A two-dimensional donor with Rashba and Dresselhaus couplings, in an in-plane Zeeman field

In effective atomic units, H = ½p² + 2σ_xp_y − σ_yp_x − σ_x − 1/r, with Pauli matrices σ. The Rashba and Dresselhaus constants are 1.5 and 0.5, with x along [110]. Enclose E, the second level with even parity under x → −x combined with σ_x, in the 2D continuum.

Bounds are rounded outwards (lower ones down, upper ones up). Gaps and percentages come from the printed numbers.

Without the attraction, H₀ has the lowest band ½p² − √((2p_y − 1)² + p_x²). At its minimum the spin lies along the field, and the energy is E₀ = −2²/2 − 1 = −3. Below, a label (m, spin) stands for its normalized projection on the mirror sector, so that m = 0 with ↑ has the spinor (|↑⟩ + |↓⟩)/√2.

Giving 0.125p² to the attraction puts its second level in this sector, n = 3/2, at −(2/9)/0.25. Then the band of H₀ − 0.125p² starts at −2²/1.5 − 1 = −11/3. Together, E ≥ −4.5556.

To prove E ≥ ε, show that H − ε has at most one negative eigenvalue. For a share t of the kinetic energy, write H − ε = [t(p² + λ²)/2 − 1/r] + W. The bracket is diagonal in the Sturmians, which are Coulomb functions with the common exponent λ and ⟨1/r⟩ = 1. Its entries are tλn − 1, with n = radial nodes + |m| + ½, so only the first few are negative. If W ≥ 0, then W ≥ WP(PWP)⁻¹PW for any projector P (Aronszajn), and with P on a few Sturmians that leaves a finite matrix.

Now P takes all Sturmians with n ≤ N. The upper bound is Rayleigh–Ritz's in the same shells, with its own λ, and both are checked in interval arithmetic.
N | functions | λ | t | lower | upper | gap/binding | seconds, given λ
3/2 | 4 | 2.6 | 0.18 | −4.05 | −1.2 | 11 | 0.009
5/2 | 9 | 2.6 | 0.14 | −3.80 | −2.1 | 6.8 | 0.009
9/2 | 25 | 2 | 0.12 | −3.52 | −2.86 | 2.6 | 0.01
13/2 | 49 | 2 | 0.089 | −3.39 | −3.10 | 1.2 | 0.01
19/2 | 100 | 2 | 0.069 | −3.291 | −3.208 | 0.33 | 0.02
27/2 | 196 | 2 | 0.061 | −3.2568 | −3.2439 | 0.052 | 0.04
39/2 | 400 | 2 | 0.06 | −3.25013 | −3.24961 | 0.0021 | 0.2
49/2 | 625 | 2 | 0.06 | −3.249878 | −3.249849 | 1.2e-4 | 0.5
The binding energy obeys 0.249849 ≤ E₀ − E ≤ 0.249878, and relative gaps use its lower end. The earlier lower bound falls short of the best upper one by 523% (shared kinetic energy).

Keeping only the lowest angular momenta, at N = 27/2 and the same λ, with t searched afresh:
max abs(m) | its weight in ψ at N = 49/2 (uncertified) | lower | upper
0 | 0.0721 | −4.8 | −1.2
1 | 0.1022 | −4.01 | −2.53
2 | 0.1337 | −3.66 | −2.94
3 | 0.1567 | −3.52 | −3.10
4 | 0.1502 | −3.40 | −3.165

The best Ritz function's moments (uncertified) are ⟨1/r⟩ ≈ 0.502, ⟨r⟩ ≈ 3.07, ⟨σ_xp_y⟩ ≈ −1.98, ⟨σ_yp_x⟩ ≈ 0.0664 and ⟨σ_x⟩ ≈ 0.990.

Other levels, bounded the same way:
sector | level | lower | upper | level − E ≥ | ≤
odd mirror parity | 1 | −3.39764 | −3.39763 | −0.14780 | −0.14775
even mirror parity | 1 | −5.15801 | −5.15799 | −1.90817 | −1.90811

Varying the Zeeman field:
Zeeman field | E₀ | binding at least | at most
0 | −2 | 0.31289 | 0.31295
0.5 | −2.5 | 0.25604 | 0.25645
1 | −3 | 0.24984 | 0.24988
2 | −4 | 0.24284 | 0.24348
4 | −6 | 0.23639 | 0.23724